A waveguide of width 5 with one bulge

x | 0 | 4 | 7 | 8 | 14 | 16 | 17 | 19
ceiling | 5 | 5 | 3 | 3 | 0 | 0 | −2 | −4
floor | 0 | −2 | −4 | −5 | −6 | −5 | −7 | −9

Two hard walls run straight between these heights, and level beyond them. Bound the eigenvalues λₙ of −∇² below the continuum.

Bounds are rounded outwards (lower ones down, upper ones up), and all levels with the potential V are rounded down. Gaps and percentages come from the printed numbers.

The continuum's edge is π²/25 = 0.3947842. A cross-section of width w costs at least V = π²/w², so the lowest level of −f″ + Vf is a lower bound. Trial states f(x) times the local transverse ground state instead see W = V + (π²(a² + ab + b²)/3 + (a − b)²/4)/w², where a and b are the floor's and ceiling's slopes. So every level of −f″ + Wf is an upper bound (Born–Huang).

x | w | a, b | Ww²
0 to 4 | 5 to 7 | −1/2, 0 | 13π²/12 + 1/16 = 10.75
4 to 7 | 7 | −2/3, −2/3 | 13π²/9 = 14.26
7 to 8 | 7 to 8 | −1, 0 | 4π²/3 + 1/4 = 13.41
8 to 14 | 8 to 6 | −1/6, −1/2 | 121π²/108 + 1/36 = 11.09
14 to 16 | 6 to 5 | 1/2, 0 | 13π²/12 + 1/16 = 10.75
16 to 17 | 5 | −2, −2 | 5π² = 49.35
17 to 19 | 5 | −1, −1 | 2π² = 19.74

At the energy edge − κ², the solution that decays on the left starts with f′/f = κ. By Sturm, a level lies lower exactly if f has a node or ends with f′/f < −κ. In unit steps, integrate with each step's least V at κ = 0.43, and with its largest W at κ = 0.32. The integration carries unrounded values.

to x | w there | least V | f′/f | largest W | f′/f
1 | 11/2 | 0.326 | 0.383 | 0.430 | 0.346
2 | 6 | 0.274 | 0.324 | 0.356 | 0.305
3 | 13/2 | 0.234 | 0.263 | 0.299 | 0.238
4 | 7 | 0.201 | 0.202 | 0.255 | 0.161
5 | 7 | 0.201 | 0.161 | 0.291 | 0.138
6 | 7 | 0.201 | 0.131 | 0.291 | 0.120
7 | 7 | 0.201 | 0.108 | 0.291 | 0.106
8 | 8 | 0.154 | 0.046 | 0.274 | 0.078
9 | 23/3 | 0.154 | −0.010 | 0.189 | −0.027
10 | 22/3 | 0.168 | −0.053 | 0.206 | −0.119
11 | 7 | 0.184 | −0.084 | 0.226 | −0.213
12 | 20/3 | 0.201 | −0.101 | 0.249 | −0.327
13 | 19/3 | 0.222 | −0.099 | 0.276 | −0.510
14 | 6 | 0.246 | −0.070 | 0.308 | −1.005
15 | 11/2 | 0.274 | −0.007 | 0.356 | −61.5
16 | 5 | 0.326 | 0.105 | 0.430 | node
17 | 5 | 0.395 | 0.254 | 1.974 | –
18 | 5 | 0.395 | 0.346 | 0.790 | –
19 | 5 | 0.395 | 0.392 | 0.790 | –

The first ends above −0.43 with no node, so no level is below 0.2098. The second has a node, so λ₁ ≤ 0.2924. These and finer steps give these levels, where with V only the first is a bound:

step | levels with V | with W
1 | 0.2185, 0.3195, 0.3947838 | 0.2862, 0.38667
1/4 | 0.2250, 0.3285 | 0.2764, 0.3767
1/32 | 0.2271, 0.3312 | 0.2737, 0.3737

Cutting off a lead 1.5 widths down with a Robin wall of coefficient κ leaves a tail that costs at least its threshold minus κ². So λₙ is at least the smaller of that and the cut region's n-th level, which finite elements bound by Lehmann–Goerisch. The same functions, with tails that decay at the rate κ, give upper bounds. Binding is the edge minus the upper bound.

n | κ | lower | upper | binding/edge | gap/binding
1 | 0.3572 | 0.267090 | 0.267095 | 32.3% | 0.0039%
2 | 0.1929 | 0.357544 | 0.357559 | 9.43% | 0.040%

Neumann cuts at x = 0 and 19 leave level 3 at or above 0.4649, so exactly two levels lie below the edge. Of the binding energies of the first two, in steps of 1/32, V gives 131% and 171%, and W gives 95% and 57%.